Exactly solvable pieces for the SU(5) Heisenberg model on the bilayer anisotropic triangular lattice, J = (3/4, 1, 1/4)

SU(5) spins, each with five colours, sit on the infinite bilayer anisotropic triangular lattice. Its 2D cell has two sites (A1, A2), and A1(0,1) is A1 shifted by (0,1) cells. Each cell's seven bonds form three symmetry classes:
class 1, J₁ = 3/4: A1–A1(0,1), A1–A1(1,−1), A2–A2(0,1), A2–A2(1,−1) (in a layer, making separate nets)
class 2, J₂ = 1: A1–A1(1,0), A2–A2(1,0) (in a layer, making chains)
class 3, J₃ = 1/4: A1–A2 (rungs, making dimers)
H = Σ J Pᵢⱼ counts each bond once, and Pᵢⱼ swaps two sites' colours. Bound the ground-state energy per site, e.

Decimal bounds are rounded outwards (lower ones down, upper ones up). Gaps and percentages come from the printed numbers.

Let pₖ be the mean of ⟨P⟩ over class k. The classes have 2, 1 and 1/2 bonds per site, so e = (3/2)p₁ + p₂ + (1/8)p₃. An operator inequality on a small piece, averaged over its symmetry copies, constrains p₁, p₂ and p₃ in any state. Minimizing e under such constraints gives a lower bound. A piece's sites are numbered as listed. The sum C of all swaps within a set equals Σ (column − row) over the boxes of its Young diagram, which has at most five rows, and subsets' diagrams combine by the Littlewood–Richardson rule. Diagrams are given by row lengths, in the order of the C terms.

Single bonds allow −1 ≤ p₁, p₂, p₃ ≤ 1, so e ≥ −21/8, with the optimum p = (−1, −1, −1).

Stars.
(a) On the six-arm star {A1, A1(1,0), A1(−1,0), A1(0,1), A1(0,−1), A1(1,−1), A1(−1,1)}, P₁₂+P₁₃+P₁₄+P₁₅+P₁₆+P₁₇ = C(1…7) − C(2…7) has minimum −4, at [2,2,1³] [2,2,1,1] (C = −9, −5) and [3,1⁴] [3,1³] (C = −7, −3), and next −3, for example at [2³,1] [2³] (C = −6, −3). Its bonds 1–4, 1–5, 1–6, 1–7 (class 1) and 1–2, 1–3 (class 2) give 4p₁ + 2p₂ ≥ −4, which the last optimum's −6 violates.
(b) On the seven-arm star {A1, A2, A1(1,0), A1(−1,0), A1(0,1), A1(0,−1), A1(1,−1), A1(−1,1)}, P₁₂+P₁₃+P₁₄+P₁₅+P₁₆+P₁₇+P₁₈ = C(1…8) − C(2…8) has minimum −4, at [2³,1,1] [2³,1] (C = −10, −6), [3,2,1³] [3,2,1,1] (C = −7, −3) and [4,1⁴] [4,1³] (C = −4, 0), and next −3. Its bonds 1–5, 1–6, 1–7, 1–8 (class 1), 1–3, 1–4 (class 2) and 1–2 (class 3) give 4p₁ + 2p₂ + p₃ ≥ −4, which the last optimum's −7 violates.
By p₂ ≥ −1, (a) and (b), e = (1/4)p₂ + (1/4)(4p₁ + 2p₂) + (1/8)(4p₁ + 2p₂ + p₃) ≥ −1/4 − 1 − 1/2 = −7/4, now at p = (−1/2, −1, 0).

Simplices gain nothing, as p = (−1/2, −1, 0) still satisfies the one inequality kept for these pieces: 2p₁ + p₂ ≥ −3, from equal weights on the triangle {A1, A1(1,0), A1(0,1)}.

Complete multipartite pieces gain nothing, as p = (−1/2, −1, 0) still satisfies all 4 inequalities kept for these pieces, which aren't listed here.

Pieces with weighted inner bonds gain nothing, as p = (−1/2, −1, 0) still satisfies all 58 inequalities kept for these pieces, which aren't listed here.

Trial states give upper bounds.
A group of n sites, antisymmetrized in n colours, has P = −1 inside. Between groups of n and m sites with s colours in common, ⟨P⟩ = s/(nm).
Colour {A1, A1(−1,0), A1(0,−1), A1(1,−1)} with 1,2,3,4 and {A2, A2(1,0), A2(0,1), A2(−1,1)} with 1,2,3,5, and repeat by (2,−2) and (1,1). Then p₁ = (6 × (−1) + 10 × 1/4)/16 = −7/32, p₂ = (4 × (−1) + 4 × 1/4)/8 = −3/8 and p₃ = 3/16, so e ≤ −87/128 < −0.6796.
Colour {A1, A1(1,0), A1(0,1), A1(2,0), A1(1,1)} with 1,2,3,4,5 and {A2, A2(1,0), A2(0,−1), A2(1,−1), A2(2,−1)} with 1,2,3,4,5, and repeat by (2,1) and (1,−2). Then p₁ = (8 × (−1) + 12 × 1/5)/20 = −7/25, p₂ = (6 × (−1) + 4 × 1/5)/10 = −13/25 and p₃ = 1/5, so e ≤ −183/200 = −0.915.
Random colours have e = 21/40, and the second state gains 36/25 on that.

Each row keeps the pieces above it, except in the last column. Gaps run from the exact fractions above to the −183/200 of the second state, relative to that gain.
pieces added | inequalities kept for these pieces (the strongest for each left side) | e ≥ | gap | e ≥ from these and single bonds
single bonds | 6 | −2.6250 | 119% | −2.6250
stars | 16 | −1.7500 | 58% | −1.7500
simplices | 1 | −1.7500 | 58% | −2.6250
complete multipartite pieces | 4 | −1.7500 | 58% | −2.6250
pieces with weighted inner bonds | 58 | −1.7500 | 58% | −2.6250
Of the inequalities kept in all rows together, 76 aren't printed above, as no bound in the table needs them.

So −1.7500 ≤ e ≤ −0.9150. The second state leaves slack 12/25 in p₂ ≥ −1, 46/25 in (a) and 51/25 in (b). Multiplied by 1/4, 1/4 and 1/8, that is 14%, 55% and 31% of the gap of 167/200. With e ≤ −183/200, single bonds and the lettered inequalities force p₁ ≤ 0.140; p₂ ≤ 0.710.

With unweighted pieces alone, the bound depends on the number of colours as follows:
colours | inequalities that decide | e ≥
2 | 2p₂ + p₃ ≥ −1 (three-arm star); 2p₁ + p₂ ≥ 0 (triangle) | −1/8
3 | 2p₁ + 2p₂ ≥ −2 (four-arm star); p₁ + 2p₂ + p₃ ≥ −2 (four-arm star); 4p₁ + 2p₂ ≥ −2 (six-arm star) | −1
4 | p₂ ≥ −1 (bond); 4p₁ + 2p₂ ≥ −3 (six-arm star); 4p₁ + 2p₂ + p₃ ≥ −3 (seven-arm star) | −11/8
5 | p₂ ≥ −1 (bond); 4p₁ + 2p₂ ≥ −4 (six-arm star); 4p₁ + 2p₂ + p₃ ≥ −4 (seven-arm star) | −7/4
6 | p₂ ≥ −1 (bond); 4p₁ + 2p₂ ≥ −5 (six-arm star); 4p₁ + 2p₂ + p₃ ≥ −5 (seven-arm star) | −17/8
8 | p₁ ≥ −1 (bond); p₂ ≥ −1 (bond); p₃ ≥ −1 (bond) | −21/8